Ground state of a quantum tree with three Dirichlet ends

The wires are CD, CE, GI, KM of length 1; AC, CF, FG, GH, GJ, KL, FO of length 2; AB, JK, AO, JO of length 3. On each, the Hamiltonian is −d²/dx². At an end marked O, ψ = 0. At the vertices A to M, ψ is continuous and its outgoing slopes add up to zero. Bound the lowest level λ₁.

Bounds are rounded outwards (lower ones down, upper ones up), and the tabulated energies are rounded up. Gaps come from the printed bounds.

The total length is 30, and cutting AB, CD, CE, GH, GI, JK, KL or KM would isolate a part from O, so rearrangement onto an interval with one free end gives λ₁ ≥ π²/3600 ≥ 0.00274.

The torsion function w solves −w″ = 1. Its vertex values, named after the vertices, obey Σ(own − neighbour's)/ℓ = Σℓ/2, summed over a vertex's wires, of lengths ℓ:

7A − 2B − 3C = 24
−2A + 2B = 9
−A + 6C − 2D − 2E − F = 6
−2C + 2D = 1
−2C + 2E = 1
−C + 3F − G = 6
−F + 5G − H − 2I − J = 7
−G + H = 2
−2G + 2I = 1
−3G + 7J − 2K = 24
−2J + 11K − 3L − 6M = 18
−K + L = 2
−2K + 2M = 1

So (A, B, C, D, E, F, G, H, I, J, K, L, M) = (468, 567, 538, 549, 549, 432, 626, 670, 637, 600, 897, 941, 908)/22.

wire | ℓ | w, with x from the first end | maximum | ∫w | ∫w²
AB | 3 | 234/11 + 3x − x²/2 | 567/22 at B | 801/11 | 1772.9
AC | 2 | 234/11 + 57x/22 − x²/2 | 269/11 at C | 1531/33 | 1077.9
CD | 1 | 269/11 + x − x²/2 | 549/22 at D | 818/33 | 614.5
CE | 1 | 269/11 + x − x²/2 | 549/22 at E | 818/33 | 614.5
CF | 2 | 269/11 − 31x/22 − x²/2 | 269/11 at C | 1477/33 | 1005.5
FG | 2 | 216/11 + 119x/22 − x²/2 | 313/11 at G | 1609/33 | 1201.7
GH | 2 | 313/11 + 2x − x²/2 | 335/11 at H | 1966/33 | 1775.3
GI | 1 | 313/11 + x − x²/2 | 637/22 at I | 950/33 | 828.8
GJ | 2 | 313/11 + 9x/22 − x²/2 | 28.54 at x = 9/22 | 1861/33 | 1590.4
JK | 3 | 300/11 + 6x − x²/2 | 897/22 at K | 2295/22 | 3673.3
KL | 2 | 897/22 + 2x − x²/2 | 941/22 at L | 2779/33 | 3546.6
KM | 1 | 897/22 + x − x²/2 | 454/11 at M | 41.1 | 1689.7
AO | 3 | 234/11 − 123x/22 − x²/2 | 234/11 at A | 1503/44 | 502.4
FO | 2 | 216/11 − 97x/11 − x²/2 | 216/11 at F | 670/33 | 270.4
JO | 3 | 300/11 − 167x/22 − x²/2 | 300/11 at J | 1899/44 | 807.2

For a positive function, the least value of −w″/w is a lower bound (Barta), so λ₁ ≥ 1/max w ≥ 0.02337. As a trial state, w gives λ₁ ≤ ∫w/∫w² ≈ 734.3/20971, at most 0.03502.

Grounding one more vertex (ψ = 0 there) gives a lowest level of at most λ₂. The new torsion function peaks at 40.22 for A, 41.56 for B, 611/16 for C, 39.61 for D, 39.61 for E, 481/14 for F, 257/10 for G, 33.46 for H, 31.04 for I, 45/2 for J, 23.85 for K, 24.33 for L and 24.15 for M. With J grounded it has A = 18, B = 45/2, C = 19, D = 39/2, E = 39/2, F = 12, G = 11, H = 13, I = 23/2, K = 27/2, L = 31/2, M = 14 and peaks at B, so Barta gives λ₂ ≥ 0.0444.

With more digits, the energy of w is 734.318/20971.1 ≈ 0.035016, and its variance is 30/20971.1 − 0.035016² ≈ 0.0002044. Temple's bound is 0.035016 − 0.0002044/(0.0444 − 0.035016), so λ₁ ≥ 0.01323, no better than Barta's 0.02337. Each further step solves −v″ = w and replaces w by v. The table gives its energy and variance, and Temple's bound both with λ₂ ≥ 0.0444 and with λ₂ ≥ 0.0617, which an exact count of levels proves.

step | upper | variance | lower, with 0.0444 | with 0.0617 | smaller gap/upper | time so far
1 | 0.035016 | 0.0002044 | 0.01323 | 0.02735 | 22% | <1 ms
2 | 0.03334 | 1.86×10⁻⁵ | 0.03165 | 0.03268 | 2.0% | 3 ms
3 | 0.03288 | 5.2×10⁻⁶ | 0.03242 | 0.03269 | 0.58% | 6 ms
4 | 0.0327489 | 1.474×10⁻⁶ | 0.032622 | 0.032697 | 0.16% | 9 ms

With the bound on λ₂ at 1.88 times the last energy, this converges slowly. On a wire of length ℓ, a solution of energy k² is fixed by its end values, which allows an exact count. The number of levels below k² is Σ⌊kℓ/π⌋ plus the number of negative Gaussian pivots of the vertex matrix with diagonal Σ cot kℓ and off-diagonals −1/sin kℓ.

Here every kℓ is below π, so only the pivots count.

k | pivots, A to M | count
0.1808 | 5.96, 1.03, 14.1, 3.27, 1.80, 5.04, 11.8, 1.97, 1.95, 3.42, 8.68, 1.72, 0.00041 | 0
0.1809 | 5.96, 1.03, 14.1, 3.27, 1.79, 5.03, 11.8, 1.97, 1.95, 3.41, 8.67, 1.72, −0.0012 | 1

The count alone gives 0.032688 ≤ λ₁ ≤ 0.032725. The iteration's best lower bound is sharper, so in all 0.032697 ≤ λ₁ ≤ 0.032725.